Four charged spinless bosons on a sphere around a monopole

Four charged spinless bosons move on a continuous sphere of radius R = 3 bohr, pierced evenly by two flux quanta (all Landau levels, no Zeeman term). In units of R and ħ²/mR², and with kinetic momenta π, H = Σ½πᵢ² + ΣV over six pairs, with V = 3/r along the chord r. E is the lowest level with L = 2.

Bounds are rounded outwards (lower ones down, upper ones up); a tiny safety margin can shift even round values. Gaps come from the printed numbers.

Shells l = 1, 2, 3, 4, … have energies 0.5, 2.5, 5.5, 9.5, … This symmetry first occurs in the configuration (1)⁴, and has 1, 2, 4, 2, 2, 5, 2, … multiplets at kinetic energies 2, 4, 6, 7, 8, 9, 10, … So r ≤ 2 gives E ≥ 2 + 6 × 1.5 = 11.

In Legendre polynomials 1/r = ΣPₖ and r = 4/3 − (4/5)P₁ − (4/21)P₂ − (4/45)P₃ − … By exchange symmetry and angular momentum J, that state and the first of some other symmetries have these numbers of pairs.
pair | J | ⟨1/r⟩ = ⟨P₀⟩ + ⟨P₁⟩ + … | ⟨r⟩ | L = 2 | L = 0 | L = 4 | L = 5
(1)², symmetric | 0 | 1 − 1/2 + 1/10 = 3/5 | 12/7 | 7/3 | 10/3 | 0 | 0
(1)², symmetric | 2 | 1 + 1/4 + 1/100 = 63/50 | 198/175 | 11/3 | 8/3 | 6 | 3
(1)(2), symmetric | 3 | 1 + 7/15 + 3/35 + 1/245 = 1144/735 | 416/441 | 0 | 0 | 0 | 3
For L = 2, first order is 2 + 3 × (1.4000 + 4.6200), so E ≤ 20.061. Bazley's V ≥ Π(ΠV⁻¹Π)⁻¹Π, with Π projecting on this configuration, puts 1/⟨r⟩ for ⟨1/r⟩, giving 2 + 3 × (1.3611 + 3.2407) ≈ 15.805, but the untouched levels start at 4, so only that much is proved.

Projecting V + c on all products under a kinetic cut leaves the others above cut − 6c. For example 1/(V + 1.7) ≈ 0.244 − 0.0967P₁ − 0.0433P₂ − 0.0241P₃ − … Against Rayleigh–Ritz there, relative to the Coulomb shift 14.5:
cut | multiplets | c | lower | upper | gap | time
6 | 3 | 0 | 6.000 | 18.201 | 84% | 10 ms
7 | 7 | 0 | 7.000 | 17.347 | 71% | 20 ms
11 | 18 | 0 | 11.000 | 16.805 | 40% | 60 ms
14 | 37 | 0 | 14.000 | 16.606 | 18% | 0.12 s
20 | 86 | 0.5 | 16.416 | 16.554 | 0.95% | 0.32 s
27 | 191 | 1.7 | 16.444 | 16.533 | 0.61% | 1.8 s
At the last cut c = 0 would give 16.433. Altogether 16.444 ≤ E ≤ 16.533. In the trial state's main configurations, the projected (and trial) state has weight 0.600 (0.569) in (1)⁴, 0.255 (0.261) in (1)³(2), 0.090 (0.100) in (1)²(2)², 0.016 (0.020) in (1)³(3) and 0.016 (0.019) in (1)²(2)(3), and its pairs average P₁ ≈ −0.203 (−0.207), P₂ ≈ −0.066 (−0.073) and P₃ ≈ 0.007 (0.005).

The same method encloses those other symmetries' lowest levels.
symmetry | first in | first order | lowest level | against E
L = 0 | (1)⁴ | 2 + 3 × (2.0000 + 3.3600) ≈ 18.080 | [16.13, 16.29] | 0.154 to 0.403 below
L = 4 | (1)⁴ | 2 + 3 × (7.5600) ≈ 24.680 | [17.84, 18.00] | 1.307 to 1.556 above
L = 5 | (1)³(2) | 4 + 3 × (3.7800 + 4.6694) ≈ 29.348 | [21.26, 21.52] | 4.727 to 5.076 above